Temple's bound with a proved gap for a 12-site piece of the square lattice in the Hubbard model

The sites, with one orbital each, lie on a square grid:

         1
 2   3   4   5   6
 7   8   9  10
11  12

The 15 nearest-neighbour bonds are 2–3–4–5–6, 7–8–9–10, 11–12, 1–4, 2–7, 3–8, 4–9, 5–10, 7–11 and 8–12. The Hamiltonian is H = −t Σ hᵢⱼ + U Σ nᵢ↑nᵢ↓, where hᵢⱼ = Σσ (c†ᵢσ cⱼσ + h.c.) hops along a bond. Here t = 1 and U = 4, so energies are in units of t.

With five electrons and total spin 1/2, this finite lattice model has 8,580 multiplets, with energies E₀ ≤ E₁ ≤ …. We bound E₀ from both sides, using only products of the Hamiltonian with vectors.

Bounds are rounded outwards: lower ones (including Temple's ρ) down, and upper ones (the mean energies) up. Differences and percentages come from the printed numbers.

Temple's inequality says that a state with mean energy m and variance σ² gives E₀ ≥ m − σ²/(ρ − m), provided that m < ρ ≤ E₁. It follows from ⟨(H − E₀)(H − ρ)⟩ ≥ 0. A Ritz value for E₁ is an upper bound, so it can't serve as ρ. But the repulsion is positive, so no level Eⱼ falls as U grows, and at U = 0 all are known. The one-electron levels are ±2.8558, ±2.0558, ±1.1647, ±0.8808, ±0.6480 and ±0.2562. Listing their occupations from the lowest up, the free doublets begin:

level | occupations | energy
E₀ | 221 | −10.9879
E₁ | 2201 | −10.7040
E₂ | 22001 | −10.4712
E₃ | 212 | −10.0968
E₄ | 220001 | −10.0794
E₅–E₆ | 2111 | −9.8129
E₇–E₈ | 21101 | −9.5801
E₉ | 2200001 | −9.5670
E₁₀ | 2102 | −9.5290
E₁₁ | 122 | −9.2968

The free E₁ gives ρ = −10.705, but at U = 4 the best trial state has m = −9.642273, which is above it. So start from E₁₁ ≥ −9.297 and raise U in steps, with the start and the steps planned from the numerical low spectrum up to the final U. Eⱼ ≥ x means that at most j levels lie below x, so finding i of them in a window under x leaves at most j − i below the window, there and at all larger U. Residuals verify each value to 10⁻⁴ (0.4 s in all, without the planning).

U | known | eigenvalues found below that | conclusion
0.35 | E₁₁ ≥ −9.297 | −9.3264, −9.3689, −9.3960, −9.4051 | E₇ ≥ −9.406
0.75 | E₇ ≥ −9.406 | −9.4156, −9.4448 | E₅ ≥ −9.445
1.4 | E₅ ≥ −9.445 | −9.4496, −9.4855 | E₃ ≥ −9.486
2.6 | E₃ ≥ −9.486 | −9.5016 | E₂ ≥ −9.502
3.3 | E₂ ≥ −9.502 | −9.5135 | E₁ ≥ −9.514

So ρ = −9.514 is valid at U = 4, whereas such a chain from E₇ or E₁₀ is estimated to end near −9.68 or −9.65. The trial states are Lanczos vectors grown from the free ground doublet, which has Σ⟨nᵢ↑nᵢ↓⟩ = 0.0051 + 0.0245 + 0.0543 + 0.1047 + 0.0778 + 0.0054 + 0.0626 + 0.0722 + 0.0343 + 0.0360 + 0.0398 + 0.0350 = 0.5517, and so m ≈ −10.9879 + 4×0.5517. The tridiagonal matrix begins with −8.78, −1.04, 2.36, 2.56, 2.06 on its diagonal and 2.47, 3.49, 6.13, 5.02 beside it. Lehmann's bound is Temple's for the vector of the same Krylov space that makes it highest. Widths are shares of the 0.862 that m gains in all.

Lanczos steps | m ≥ E₀ | σ² | ρ − m | Temple | width | Lehmann | width
0 | −8.780 | 6.08 | −0.734 | no bound | – | no bound | –
1 | −9.499 | 0.951 | −0.015 | no bound | – | no bound | –
2 | −9.587 | 0.307 | 0.073 | −13.8 | 489% | −12.9 | 384%
3 | −9.622 | 0.100 | 0.108 | −10.55 | 108% | −10.29 | 77%
4 | −9.6339 | 0.0394 | 0.1199 | −9.97 | 39% | −9.85 | 25%
6 | −9.640 | 0.00747 | 0.126 | −9.700 | 7.0% | −9.673 | 3.8%
8 | −9.6414 | 0.00223 | 0.1274 | −9.659 | 2.0% | −9.6494 | 0.93%
10 | −9.6419 | 0.000921 | 0.1279 | −9.6492 | 0.85% | −9.6446 | 0.31%
12 | −9.6421 | 0.000390 | 0.1281 | −9.6452 | 0.36% | −9.6432 | 0.13%
15 | −9.64224 | 0.000094 | 0.12824 | −9.64298 | 0.086% | −9.64250 | 0.030%
20 | −9.642273 | 0.0000121 | 0.128273 | −9.642368 | 0.011% | −9.642302 | 0.0034%

Taking E₀ ≈ −9.642273, after four steps the upper bound is off by 0.0084 and Temple's by 0.33. The inequality allows the admixed states to sit at ρ, 0.128 above E₀, while their typical excitation energy σ²/(m − E₀) is 0.0394/0.0084 ≈ 4.7. The numerical E₁ ≈ −9.376 in place of ρ would narrow Temple's last bracket by a factor of 2.08. Temple's last bound is −9.642368, and Lehmann's best gives −9.642302 ≤ E₀ ≤ −9.642273. This doublet is nondegenerate, with the next at least 0.128273 higher.